12 repelling beads joined by 24 springs

Classical beads a to l move in a plane. Each of the springs ab, af, ai, aj, bc, bf, bl, cd, ch, ck, de, dj, dl, ef, eg, ej, fg, gh, gk, hi, hl, ij, ik, kl has the energy r²/2, and each of the 66 pairs of beads adds 1/r³, r being their distance. Springs can cross. Enclose the lowest energy E₀.

Bounds are rounded outwards (lower ones down, upper ones up), the best c down, and energies in other dimensions up. Unless stated otherwise, gaps come from the printed bounds.

For any w > 0, 1/r³ ≥ m(w) − wr²/2 with m = (5/2)(w/3)^(3/5), and equality at w = 3/r⁵. Giving each pair a weight w leaves Σ m(w) plus a quadratic form in the positions, with the matrix Ω = L − L(w), where L is the springs' graph Laplacian and L(w) that of the weights. So Ω ⪰ 0 proves E₀ ≥ Σ m(w).

Equal weights. The degrees are 4, 4, 4, 4, 4, 4, 4, 4, 4, 4, 4, 4, and det(λ − L) = λ(λ − 2)(λ − 4)²(λ − 6)²(λ² − 8λ + 14)²(λ² − 10λ + 20). Its lowest nonzero root, 2, must cover the eigenvalue 12w of L(w), so w = 0.1666 (rounded down) and E₀ ≥ 29.12.

Paths. There are 24, 42 pairs at graph distances D = 1, 2. Try w = c/D⁵. By Cauchy–Schwarz a pair's r² is at most D times the sum of r² along a shortest path, so it loads each spring there by c/D⁴, shared equally among such paths. The loads, divided by c, are
ab ai bf de dj eg fg ij: 1 + 4/16 = 1.25
bc bl cd dl gh gk hi ik: 1 + (15/4)/16 = 1.2344
af aj ef ej: 1 + 3/16 = 1.1875
ch ck hl kl: 1 + (5/2)/16 = 1.1563
Loads up to 1 keep Ω ⪰ 0, so c ≈ 0.8000. The unrounded c gives m ≈ 1.1312, 0.1414 and E₀ ≥ 33.08. Testing Ω directly allows c = 0.8648, for 34.66.

Free weights. E is convex in the Gram matrix of the beads, so its minimum in 11 dimensions is easy to find, and its unrounded distances give the best w, here rounded down.
pairs | D | r | w | m | r in 2D
ab ai bf de dj eg fg ij | 1 | 1.360 | 0.643 | 0.9922 | 1.05–2.32
af aj ef ej | 1 | 1.334 | 0.709 | 1.0521 | 1.09–1.21
bc bl cd dl gh gk hi ik | 1 | 1.407 | 0.543 | 0.8965 | 1.04–2.31
ch ck hl kl | 1 | 1.373 | 0.615 | 0.9660 | 0.99–2.30
ac ah ak al ce cf cj eh ek el fh fk fl hj jk jl | 2 | 2.100 | 0.0734 | 0.2698 | 1.83–3.69
ad ag be bj df ei fi gj | 2 | 2.061 | 0.0807 | 0.2856 | 1.34–2.87
ae fj | 2 | 1.887 | 0.125 | 0.3714 | 1.05–2.05
bd gi | 2 | 1.795 | 0.16 | 0.4307 | 1.05–1.11
bg bi dg di | 2 | 1.957 | 0.104 | 0.3326 | 1.09–3.18
bh bk cg ci dh dk gl il | 2 | 1.842 | 0.141 | 0.3992 | 1.10–3.08
cl hk | 2 | 1.403 | 0.552 | 0.9054 | 0.99–1.09
Ω has the diagonal 0.716, 0.817, 0.556, 0.817, 0.716, 0.716, 0.817, 0.556, 0.817, 0.716, 0.556, 0.556, and exact elimination finds only the positive pivots 0.716, 0.639, 0.272, 0.336, 0.422, 0.01, 0.01, 0.007, 0.01, 0.003, 0.004. So E₀ ≥ 37.72. Weights of 14 digits (0.02 s) give 37.75, and with the best of 150 descents in 2D,
37.75 ≤ E₀ ≤ 49.95.

Relative to the upper bound, the gap is 42% with equal weights, 34% with paths, 31% with the best c and 24% with free weights. The relaxed optimum spans 6 dimensions (numerically), with Σx² = 5.61, 3.39, 3.39, 3.12, 0.984, 0.984 along its principal axes. The trial has Σx² = 14.2, 10.5. Of the gap, from unrounded values, 1.7% is the quadratic form Ω, and the tangents lose 98.3%, led by the rows of ab (25.6%), bc (12.0%) and ac (10.9%). The best energies found in 1D (109.04) and in 3D (41.31) obey the same bound.